Temple's bound as a function of the coupling for a quadratic-plus-quartic potential in two dimensions

(a) A particle in two dimensions has H = −∇² + V with V = r² + gP and P = r⁴ − 4r² (ħ²/2m = 1). E₀ is its lowest energy. Enclose E₀ by explicit functions of a small g ≥ 0.
(b) As in (a), with P = r⁴ − 2r².

Bounds are rounded outwards (lower ones down, upper ones up). Percentage gaps come from the rounded numbers as printed.

(a) The ground state has no node, so work among radial states. Here ∇²ψ = ψ″ + ψ′/r, with weight r.

At g = 0, φ = e^(−r²/2) has energy 2 and the next level is 6. As
  P + 4 = r⁴ − 4r² + 4 = (r² − 2)² ≥ 0
the next level stays at or above 6 − 4g. Averaging over the normalized φ², ⟨rⁿ⁺²⟩/⟨rⁿ⟩ = (n + 2)/2, so ⟨r²⟩ = 1, ⟨r⁴⟩ = 2, ⟨r⁶⟩ = 6, ⟨r⁸⟩ = 24, ⟨r¹⁰⟩ = 120, ⟨r¹²⟩ = 720, ⟨r¹⁴⟩ = 5040 and ⟨r¹⁶⟩ = 40320. Then
  ⟨P⟩ = ⟨r⁴ − 4r²⟩ = 2 − 4 = −2
  ⟨P²⟩ = ⟨r⁸ − 8r⁶ + 16r⁴⟩ = 24 − 48 + 32 = 8
so for g < 2, Temple's inequality puts E₀ between η = 2 − 2g and η − 4g²/(4 − 2g).

The state ψ = (1 + gh)φ with h = −r⁴/8 + r²/2 − 1/4 has ⟨h⟩ = 0 and cancels the first order, leaving (H − η)ψ = g²Rφ with R = (P + 2)h = −r⁸/8 + r⁶ − 5r⁴/2 + 2r² − 1/2. Here
  ⟨h²⟩ = ⟨r⁸/64 − r⁶/8 + 5r⁴/16 − r²/4 + 1/16⟩ = 3/8 − 3/4 + 5/8 − 1/4 + 1/16 = 1/16
  ⟨R⟩ = ⟨−r⁸/8 + r⁶ − 5r⁴/2 + 2r² − 1/2⟩ = −3 + 6 − 5 + 2 − 1/2 = −1/2
  ⟨hR⟩ = ⟨r¹²/64 − 3r¹⁰/16 + 27r⁸/32 − 7r⁶/4 + 27r⁴/16 − 3r²/4 + 1/8⟩ = 45/4 − 45/2 + 81/4 − 21/2 + 27/8 − 3/4 + 1/8 = 5/4
  ⟨R²⟩ = ⟨r¹⁶/64 − r¹⁴/4 + 13r¹²/8 − 11r¹⁰/2 + 83r⁸/8 − 11r⁶ + 13r⁴/2 − 2r² + 1/4⟩ = 630 − 1260 + 1170 − 660 + 249 − 66 + 13 − 2 + 1/4 = 297/4
So the squared norm is N = 1 + g²/16, and the form of H − η is q = 5g³/4 − g²/2. With Δ = 4 − 2g, Temple's inequality reads (Δq − g⁴⟨R²⟩)/(ΔN − q) ≤ E₀ − η ≤ q/N while ΔN > q, that is
  (−2g² + 6g³ − 307g⁴/4)/(4 − 2g + 3g²/4 − 11g³/8) ≤ E₀ − η ≤ (5g³/4 − g²/2)/(1 + g²/16)
Both sides start with the second-order term −g²/2.

At three couplings, the last bounds on E₀ and their gap as a share of the second-order term are
g | lower | upper | numerical (uncertified) | size of that term | gap
1/31 | 1.9349852 | 1.9350056 | 1.9349988 | 0.000520 | 3.9%
1/12 | 1.82965 | 1.83059 | 1.83035 | 0.00347 | 27%
1/6 | 1.6430 | 1.6586 | 1.6558 | 0.0139 | 112%

(b) At g = 0, φ = e^(−r²/2) has energy 2 and the next level is 6. As
  P + 1 = r⁴ − 2r² + 1 = (r² − 1)² ≥ 0
the next level stays at or above 6 − g. Averaging over the normalized φ², ⟨rⁿ⁺²⟩/⟨rⁿ⟩ = (n + 2)/2, so ⟨r²⟩ = 1, ⟨r⁴⟩ = 2, ⟨r⁶⟩ = 6, ⟨r⁸⟩ = 24, ⟨r¹⁰⟩ = 120, ⟨r¹²⟩ = 720, ⟨r¹⁴⟩ = 5040 and ⟨r¹⁶⟩ = 40320. Then
  ⟨P⟩ = ⟨r⁴ − 2r²⟩ = 2 − 2 = 0
  ⟨P²⟩ = ⟨r⁸ − 4r⁶ + 4r⁴⟩ = 24 − 24 + 8 = 8
so for g < 4, Temple's inequality puts E₀ between η = 2 and η − 8g²/(4 − g).

The state ψ = (1 + gh)φ with h = 1/4 − r⁴/8 has ⟨h⟩ = 0 and cancels the first order, leaving (H − η)ψ = g²Rφ with R = Ph = −r⁸/8 + r⁶/4 + r⁴/4 − r²/2. Here
  ⟨h²⟩ = ⟨r⁸/64 − r⁴/16 + 1/16⟩ = 3/8 − 1/8 + 1/16 = 5/16
  ⟨R⟩ = ⟨−r⁸/8 + r⁶/4 + r⁴/4 − r²/2⟩ = −3 + 3/2 + 1/2 − 1/2 = −3/2
  ⟨hR⟩ = ⟨r¹²/64 − r¹⁰/32 − r⁸/16 + r⁶/8 + r⁴/16 − r²/8⟩ = 45/4 − 15/4 − 3/2 + 3/4 + 1/8 − 1/8 = 27/4
  ⟨R²⟩ = ⟨r¹⁶/64 − r¹⁴/16 + r¹⁰/4 − 3r⁸/16 − r⁶/4 + r⁴/4⟩ = 630 − 315 + 30 − 9/2 − 3/2 + 1/2 = 679/2
So the squared norm is N = 1 + 5g²/16, and the form of H − η is q = 27g³/4 − 3g²/2. With Δ = 4 − g, Temple's inequality reads (Δq − g⁴⟨R²⟩)/(ΔN − q) ≤ E₀ − η ≤ q/N while ΔN > q, that is
  (−6g² + 57g³/2 − 1385g⁴/4)/(4 − g + 11g²/4 − 113g³/16) ≤ E₀ − η ≤ (27g³/4 − 3g²/2)/(1 + 5g²/16)
Both sides start with the second-order term −3g²/2.

At three couplings, the last bounds on E₀ and their gap as a share of the second-order term are
g | lower | upper | numerical (uncertified) | size of that term | gap
1/39 | 1.999091 | 1.999128 | 1.999112 | 0.000986 | 3.8%
1/15 | 1.99364 | 1.99534 | 1.99477 | 0.00667 | 25%
1/8 | 1.9685 | 1.9898 | 1.9843 | 0.0234 | 91%